Weighted cluster bounds for the depleted Kondo model on the sawtooth chain at n = 1/2

Spin-½ electrons move on an infinite one-dimensional lattice with sites A and B in each cell. Each site i of kind B also has a localized spin ½, labelled i′. Each cell's bonds, with the far end's cell offset in brackets, are of two types:
  α (base): A–A(1), with t = 1
  β (teeth): A–B, B–A(1), with t = 1.5
Coordination numbers are 4 for A, and 2 for B.

  H = −Σ_bonds t T_ij + Σ_sites J_K S_i·S_i′,

with T_ij = Σ_σ (c†_iσ c_jσ + h.c.), n_i = n_i↑ + n_i↓ and S_i the spin at i. Here J_K = 0 on A; J_K = 1.5 on B. There are n = 1/2 electrons per site, or 1 per cell, and e is the ground-state energy per site. How well do clusters of 2 to 6 sites, and stars, bound e from below?

Bounds are rounded outwards (lower ones down, upper ones up), and levels are rounded down unless marked “about”. Unless stated otherwise, gaps and percentages come from the printed numbers.

Single bonds. Sharing each site's terms equally among its bonds writes H − μ Σ n_i, with μ = −4, as a sum of two-site operators h.
  α, 1 per cell (1 = A, 2 = A): h = −T_12 + (n_1 + n_2). With N = 0 to 4 electrons the lowest levels are 0, 0, 0, 2 and 4.
  β, 2 per cell (1 = A, 2 = B): h = −1.5 T_12 + 0.75 S_2·S_2′ + n_1 + 2 n_2. The levels are 0, 39/32 − (1/32)√2353 ≥ −0.2972, −0.1793, 135/32 − (1/32)√2929 ≥ 2.5274 and 6.
A cell has ⟨Σ n_i⟩ = 1, so e ≥ [0 + 2 × (−0.2972) − 4]/2 = −2.2972.

Stars. Give each site its own terms, with μ = −1.5, and half of each of its bonds. Its neighbours then enter through a single orbital 2, with hopping ½√(Σt²).
  A: Σt² = 2 × 1² + 2 × 1.5², so h = −√1.625 T_12 + 1.5 n_1, with lowest levels 0, 0.75 − 0.25√35 ≥ −0.7291, 1.5 − 0.5√35 ≥ −1.4581, 2.25 − 0.25√35 ≥ 0.7709 and 3 for N = 0 to 4.
  B: Σt² = 2 × 1.5², so h = −√1.125 T_12 + 1.5 S_1·S_1′ + 1.5 n_1, with lowest levels 0, 0.1875 − 0.1875√33 ≥ −0.8897, −1.1743, 0 and 3 for N = 0 to 4.
So e ≥ [−1.4581 − 1.1743 − 1.5]/2 = −2.0662.

Upper bounds come from trial states. Uncorrelated sites, filled at random so as to minimize just the on-site terms, have energy −0.5625. A Fermi sea among frozen local spins (hardly any net spin) gives e ≤ −1.7252. Matrix-product states of bond dimension 16, 40 and 100 give e ≤ −1.7521, −1.7562 and −1.7575. A gap is the distance from a lower bound to −1.7575, relative to the energy −0.5625 + 1.7575 = 1.1950 gained over the uncorrelated sites.

Anderson's clusters. Averaging a ground state over the lattice's symmetries keeps its energy and gives equivalent terms equal means. So if a cluster operator h has the same total coefficient, for each type of term, as one cell of H − μ Σ n_i, then 2e − μ = ⟨h⟩, which is at least the lowest level λ of h over all sectors of particle number and Sᶻ. Each bound has its own best μ, and a cluster's means refer to a mixture of the lowest states of h with the right density. The table gives the lower bound on e when each total is shared equally, and when the shares are optimized. Sites are named by position, so B1 is site B of cell 1.
row | sites | shape | bonds | largest sector | equal weights | optimized | gap | seconds
(a) | A0 B0 A1 | triangle | 1α 2β | 18 | −2.1439 | −2.1439 | 32% | <0.1
(b) | A0 B0 A1 B1 | triangle, one dangling site | 1α 3β | 104 | −2.1894 | −2.1041 | 29% | 0.1
(c) | A0 B0 A1 B1 A2 | two triangles | 2α 4β | 325 | −1.9654 | −1.8807 | 10% | 0.2
(d) | A0 B0 A1 B1 A2 B2 | two triangles, one dangling site | 2α 5β | 2136 | −1.9339 | −1.8406 | 7.0% | 4
With equal weights (b) loses to some smaller cluster. Optimized, (c) with 5 sites beats every equal-weight row.

Number the sites as listed, from 1. Row (b) has bonds α 13, β 12 23 34. Its optimized weights, at μ = −1.74, round to
  h = −T_13 − 0.29 T_12 − 1.5 T_23 − 1.21 T_34 + 0.99 S_2·S_2′ + 0.51 S_4·S_4′ − 0.02 n_1 + 1.76 n_3 + 1.28 n_2 + 0.46 n_4.
With 0, 1, 2, … electrons the lowest levels are about 0.00, −1.38, −2.468, −2.466, −2.10, −1.48, −0.01, 3.26, 6.96. The proved minimum gives e ≥ [−2.4682 − 1.74]/2 = −2.1041.

Row (c) has bonds α 13 35, β 12 23 34 45. In its certificate, at μ = −2.06, h is the sum over rows of the coefficient times the average of the operators.
operators | equal share | mean at equal shares (uncertified) | optimized coefficient, rounded
T_ij on β bonds, total −3:
  T_12, T_45 | 1/2 | 0.88 | −0.56
  T_23, T_34 | 1/2 | 0.97 | −2.44
n_i on A, total 2.06:
  n_1, n_5 | 2/3 | 0.42 | 0.21
  n_3 | 1/3 | 0.75 | 1.85
The terms that leave no choice add −(T_13 + T_35)/2 + 1.5(S_2·S_2′ + S_4·S_4′)/2 + 2.06(n_2 + n_4)/2.
The levels are about 0.00, −0.99, −1.701, −1.701, −1.65, −1.25, −0.78, 0.18, 1.67, 4.82, 8.24. The proved minimum gives e ≥ [−1.7015 − 2.06]/2 ≥ −1.8808. A separate certificate, not shown, has less rounded coefficients, and its own minimum over all particle numbers gives −1.8807. Equal weights let ⟨n_3⟩ exceed ⟨n_1⟩ by 0.33, and the optimum brings both to about 0.57.

Reweighting (c) gains 0.0847, or 41% of its gap at equal weights. By the unrounded bounds of separate runs, reweighting only n_i gives 44% of that gain and only T_ij gives 5%.

The gap 0.1232 of (c) splits among the terms of H by the difference of their uncertified means:
term | coefficient per site | mean in the bound | in the best trial state | part of the gap
T_ij on α bonds | −0.5 | 0.8761 | 0.7446 | 0.066
T_ij on β bonds | −1.5 | 0.9082 | 0.8473 | 0.091
S_i·S_i′ on B | 0.75 | −0.1071 | −0.1525 | −0.034

Result: −1.8406 ≤ e ≤ −1.7575, a gap of 7.0%. The lower bound comes from row (d), by a separate certificate that is not shown. The best mean-field energy found, −1.7252, is too high by 0.0323 to 0.1154.